Quenched free energy of a disordered frustrated Ising chain

Ising spins ± sit on an infinite chain. A step adds a spin, with weight x if it equals the last one, times y if it differs from the one before that. Steps are independently of type A with (x, y) = (4, 6) or B with (x, y) = (2, 1), equally likely. Bound γ = lim ⟨ln Z⟩/N = −βf per step.

Bounds are rounded outwards (lower ones down, upper ones up), as are the least and greatest ratios below. Gaps come from the printed numbers.

The state is the last two spins, equal or not. From the old state (row) to the new (column), the transfer matrices are A = [4 6; 24 1] and B = [2 1; 2 1].

By Jensen, averaging Z itself bounds γ from above: (1/2)A + (1/2)B = [6 7; 26 2]/2 has the characteristic polynomial 2λ² − 8λ − 85 and top eigenvalue (4 + √186)/2 ≈ 8.8191, so γ ≤ 2.1770. Multiplying each type's matrix by some c > 0 only adds ⟨ln c⟩ to γ, but can improve this annealed bound (Morita). Annealing shifts the types' frequencies to 0.828 and 0.172, and c = (1, 5) counters that. It gives [14 11; 34 6]/2, with eigenvalue (10 + √390)/2 ≈ 14.8742, and subtracting (1/2) ln 5 leaves γ ≤ 1.8950. Such weights on runs of 2, 3 and 4 steps give 1.8947771, 1.8947727 and 1.8947717. From below, ln Z is convex in the entries' logarithms, so each entry may be replaced by its geometric mean: [2.8284 2.4495; 6.9282 1] has eigenvalue 6.1340, and γ ≥ 1.8138.

End the product of matrices with the column e = (2, 3), which doesn't change γ. A step M after the k steps W multiplies Z by a weighted mean of the ratios of WMe's components to We's, whatever came earlier. So the mean logarithms of the least and greatest ratio bound γ.
k = 0: Ae = (26, 51): 13 to 17; Be = (7, 7): 7/3 to 7/2. So (1/2) ln 13 + (1/2) ln(7/3) ≤ γ ≤ (1/2) ln 17 + (1/2) ln(7/2), or 1.706 ≤ γ ≤ 2.043.
k = 1: AAe = (410, 675): 225/17 to 205/13; ABe = (70, 175): 35/13 to 175/51; BAe = (103, 103): 103/7; BBe = (21, 21): 3. So (1/4) ln(225/17) + (1/4) ln(35/13) + (1/4) ln(103/7) + (1/4) ln 3 ≤ γ ≤ (1/4) ln(205/13) + (1/4) ln(175/51) + (1/4) ln(103/7) + (1/4) ln 3, or 1.840 ≤ γ ≤ 1.945.
k = 2: AAAe = (5690, 10515): 569/41 to 701/45; AABe = (1330, 1855): 371/135 to 133/41; ABAe = (1030, 2575): 103/7; ABBe = (210, 525): 3; BAAe = (1495, 1495): 14.514 to 14.515; BABe = (315, 315): 315/103; BBAe = (309, 309): 103/7; BBBe = (63, 63): 3. The unrounded ratios give 1.876 ≤ γ ≤ 1.912.
k = 3: AAAAe = (85850, 147075): 13.987 to 15.088; AAABe = (16450, 33775): 2.891 to 3.213; AABAe = (19570, 27295): 103/7; AABBe = (3990, 5565): 3; ABAAe = (14950, 37375): 14.514 to 14.515; ABABe = (3150, 7875): 315/103; ABBAe = (3090, 7725): 103/7; ABBBe = (630, 1575): 3; BAAAe = (21895, 21895): 14.645 to 14.646; BAABe = (4515, 4515): 903/299; BABAe = (4635, 4635): 103/7; BABBe = (945, 945): 3; BBAAe = (4485, 4485): 14.514 to 14.515; BBABe = (945, 945): 315/103; BBBAe = (927, 927): 103/7; BBBBe = (189, 189): 3. The unrounded ratios give 1.889 ≤ γ ≤ 1.901.

Gaps are relative to the plain annealed bound's excess over the last row's midpoint, 0.282.
k | sequences | γ ≥ | γ ≤ | gap | time
3 | 16 | 1.889 | 1.901 | 4.3% | <0.01 s
4 | 32 | 1.8928 | 1.8966 | 1.3% | <0.01 s
5 | 64 | 1.8941 | 1.8954 | 0.46% | <0.01 s
6 | 128 | 1.89456 | 1.89497 | 0.15% | <0.01 s
7 | 256 | 1.89470 | 1.89484 | 0.050% | <0.01 s
8 | 512 | 1.894749 | 1.894793 | 0.016% | <0.01 s
10 | 2,048 | 1.8947690 | 1.8947738 | 0.0017% | 0.01 s
12 | 8,192 | 1.89477115 | 1.89477167 | 0.00018% | 0.03 s

The periodic chain AB = [20 10; 50 25] grows at 1.9033 per step, above γ. Long pure stretches, with eigenvalues (5 + 3√65)/2 and 3, give 1.8896, below γ.